Classical Heisenberg spins on the pyrochlore lattice, with J₁, J₂, J₃ and J₃′

The infinite pyrochlore lattice has sites (0,0,0), (1,1,0), (1,0,1), (0,1,1), repeated with periods (2,2,0), (2,0,2) and (0,2,2), with metric R² = x² + y² + z². Each site has a classical unit vector S in three dimensions, and H = Σ J Sᵢ·Sⱼ, counting each pair once, with couplings labelled by symmetry class.

class | R² | example | pairs per site
1 | 2 | (0,0,0) to (1,1,0) | 3
2 | 6 | (0,0,0) to (2,−1,1) | 6
3 | 8 | (0,0,0) to (−2,2,0), no site at its midpoint | 3
3′ | 8 | (0,0,0) to (2,2,0), a site at its midpoint | 3

Bound the ground-state energy per site, E₀, for (J₁, J₂, J₃, J₃′) = (12, −1, 2, 1), (−20, 4, −1, 3), (8, −2, −1, 1) and (−3, −1, 1, −1).

Lower bounds given as decimals are rounded down. Gaps come from the printed bounds.

The Luttinger–Tisza method relaxes |S| = 1 on every site to ⟨|S|²⟩ = 1 on average. The energy is then a quadratic form in Fourier modes, so E₀ ≥ min λ(k), where λ is the lowest eigenvalue of Λ = ½ Σ J e^(ik·r), summed over the separations r from one sublattice to another. Here k·r = ux + vy + wz, and the sublattices are those of (0,0,0), (0,1,1), (1,0,1) and (1,1,0). The nonzero upper entries are
Λ₁₁ = J₃(cos(2u−2w) + cos(2u−2v) + cos(2v−2w)) + J₃′(cos(2u+2v) + cos(2u+2w) + cos(2v+2w))
Λ₁₂ = J₁ cos(v+w) + J₂(cos(2u+v−w) + cos(2u−v+w))
Λ₁₃ = J₁ cos(u+w) + J₂(cos(u+2v−w) + cos(u−2v−w))
Λ₁₄ = J₁ cos(u+v) + J₂(cos(u−v+2w) + cos(u−v−2w))
Λ₂₂ = J₃(cos(2u+2v) + cos(2u+2w) + cos(2v−2w)) + J₃′(cos(2u−2w) + cos(2u−2v) + cos(2v+2w))
Λ₂₃ = J₁ cos(u−v) + J₂(cos(u+v+2w) + cos(u+v−2w))
Λ₂₄ = J₁ cos(u−w) + J₂(cos(u+2v+w) + cos(u−2v+w))
Λ₃₃ = J₃(cos(2u+2v) + cos(2u−2w) + cos(2v+2w)) + J₃′(cos(2u+2w) + cos(2u−2v) + cos(2v−2w))
Λ₃₄ = J₁ cos(v−w) + J₂(cos(2u+v+w) + cos(2u−v−w))
Λ₄₄ = J₃(cos(2u+2w) + cos(2u−2v) + cos(2v+2w)) + J₃′(cos(2u+2v) + cos(2u−2w) + cos(2v−2w))

Symmetric points of the zone, with some exact eigenvalues, are:
k₁ = (0°, 0°, 0°): 3J₃ + 3J₃′ − J₁ − 2J₂ (×3), 3J₁ + 6J₂ + 3J₃ + 3J₃′
k₂ = (90°, 0°, 0°): J₁ − 2J₂ − J₃ − J₃′ (×2), 2J₂ − J₁ − J₃ − J₃′ (×2)
k₃ = (90°, 45°, 0°): J₁ − 2J₂ − J₃ − J₃′ (×2), 2J₂ − J₁ − J₃ − J₃′ (×2)
k₄ = (45°, 45°, 45°): 3J₃ − 3J₃′, J₃′ − J₁ − J₃ (×2), 2J₁ − J₃ + J₃′

For (12, −1, 2, 1), in terms of each class's mean C = ⟨Sᵢ·Sⱼ⟩, the energy per site is E = 36C₁ − 6C₂ + 6C₃ + 3C₃′ ≥ −51. A squared sum of the spins a, b, c, … of a cluster is never negative, and averaging it over the cluster's symmetry images constrains these means. Brackets give the classes of its pairs. Elaborate squares can do better than simple ones, but are listed only where they match the best bound from λ.
On the regular tetrahedron a (0,0,0), b (1,1,0), c (1,0,1), d (0,1,1) [all pairs in class 1], ⟨|a + b + c + d|²⟩ = 4 + 12C₁, so L₁ = 1 + 3C₁ ≥ 0.
On the regular tetrahedron a (0,0,0), b (2,2,0), c (2,0,2), d (0,2,2) [bc, bd, cd in class 3; ab, ac, ad in 3′], ⟨|a + b + c + d|²⟩ = 4 + 6C₃ + 6C₃′, so L₂ = 2 + 3C₃ + 3C₃′ ≥ 0.
On the octahedron a (2,1,−1), b (1,2,−1), c (0,0,0), d (2,2,0), e (1,0,1), f (0,1,1) [ab, ad, bd, ce, cf, ef in 1; ac, ae, bc, bf, de, df in 2; af, be, cd in 3′], ⟨|a + b − c + d − e − f|²⟩ = 6 + 12C₁ − 12C₂ − 6C₃′, so L₃ = 1 + 2C₁ − 2C₂ − C₃′ ≥ 0. So E + 17 = 10L₁ + 2L₂ + 3L₃ ≥ 0.
In floating point, λ = −1, −17, −17, −13 at the symmetric points. The least found is −17, at k₂ and k₃.
Coplanar spins at azimuth k·r + φ on the site at r (one φ for each sublattice), with k = (90°, 0°, 0°), φ = (0°, 180°, 180°, 0°), all at polar angle 90° (as whenever none is given), have C = (−1/3, 1/3, −1/3, −1/3) and E = −17. So E₀ = −17. Relative to the size of the upper bound, the gaps were 200% (bonds) and 0 (squares). The lower bound used only ⟨|S|²⟩ = 1, so it holds for every mode. The uniform mode has eigenvalue 39, so at magnetization M, E ≥ −17 + 56M², and a field h ≥ 112, which adds −hM, saturates the spins.

For (−20, 4, −1, 3), E = −60C₁ + 24C₂ − 3C₃ + 9C₃′ ≥ −96.
On the regular hexagon a (1,1,0), b (2,2,0), c (1,0,1), d (3,2,1), e (2,0,2), f (3,1,2) [ab, ac, bd, ce, df, ef in 1; ad, ae, bc, bf, cf, de in 2; af, be, cd in 3], ⟨|a − b − c + d + e − f|²⟩ = 6 − 12C₁ + 12C₂ − 6C₃, so L₄ = 1 − 2C₁ + 2C₂ − C₃ ≥ 0.
On a (2,1,−1), b (1,2,−1), c (0,0,0), d (1,1,0), e (2,2,0), f (1,0,1), g (0,1,1) [ab, ad, ae, bd, be, cd, cf, cg, de, df, dg, fg in 1; ac, af, bc, bg, ef, eg in 2; ag, bf, ce in 3′], ⟨|a + b + c − 4d + e + f + g|²⟩ = 22 − 36C₁ + 12C₂ + 6C₃′, so L₅ = 11 − 18C₁ + 6C₂ + 3C₃′ ≥ 0. So E + 36 = 3L₄ + 3L₅ ≥ 0.
Here λ = −30, −30, −30, −36 at the symmetric points. The least found is −36, at k₄.
Coplanar spins with k = (60°, 0°, 0°), φ = (0°, 0°, 0°, 0°) have C = (2/3, 1/6, 0, 0) and E = −36. So E₀ = −36. The gaps were 167% (bonds) and 0 (squares).

For (8, −2, −1, 1), E = 24C₁ − 12C₂ − 3C₃ + 3C₃′ ≥ −42.
On the rectangle a (−2,1,−1), b (0,0,0), c (−2,2,0), d (0,1,1) [ac, bd in 1; ab, cd in 2; ad, bc in 3], ⟨|b + d − a − c|²⟩ = 4 + 4C₁ − 4C₂ − 4C₃, so L₆ = 1 + C₁ − C₂ − C₃ ≥ 0.
On the sites of L₂, L₇ = ⟨|2a + b + c + d|²⟩ = 7 + 6C₃ + 12C₃′ ≥ 0. So E + 33/2 = 4L₁ + 3L₃ + 6L₆ + (1/2)L₇ ≥ 0.
Here λ = −4, −12, −12, −6 at the symmetric points. The least found is −13.5238, at k = (62.1°, 62.1°, 0°). A grid of N steps along each reciprocal period misses at most B(2π/N)²/8, where B sums bounds on Λ's second derivatives in those phases. With B = 36, the grids N = 8, 64, 8192 (refined only where needed, in interval arithmetic) have the least λ = −13.3814, −13.5235, −13.52376, and so prove E₀ ≥ −16.2, −13.567, −13.5238, in 3 s. The eigenvector there would need |S|² = (1.75, 0.25, 0.25, 1.75) on the sublattices.
Coplanar spins with k = (180°, 0°, 90°), φ = (0°, 0°, 0°, 0°) have C = (−1/3, 1/3, −1/3, −1/3) and E = −12. So −13.5238 ≤ E₀ ≤ −12. The gaps were 250% (bonds), 38% (squares) and 13% (Luttinger–Tisza).

For (−3, −1, 1, −1), E = −9C₁ − 6C₂ + 3C₃ − 3C₃′ ≥ −21.
On (2,−2,0), (0,0,0), (1,0,1) [bc in 1; ac in 2; ab in 3], ⟨|2c − a − b|²⟩ = 6 − 4C₁ − 4C₂ + 2C₃, so L₈ = 3 − 2C₁ − 2C₂ + C₃ ≥ 0. So E + 15 = 3L₈ + 3(1 − C₁) + 3(1 − C₃′) ≥ 0.
Here λ = −15, −1, −1, −8 at the symmetric points. The least found is −15, at k₁.
Collinear spins with k = (0°, 0°, 0°), φ = (0°, 0°, 0°, 0°) have C = (1, 1, 1, 1) and E = −15. So E₀ = −15. The gaps were 40% (bonds) and 0 (squares).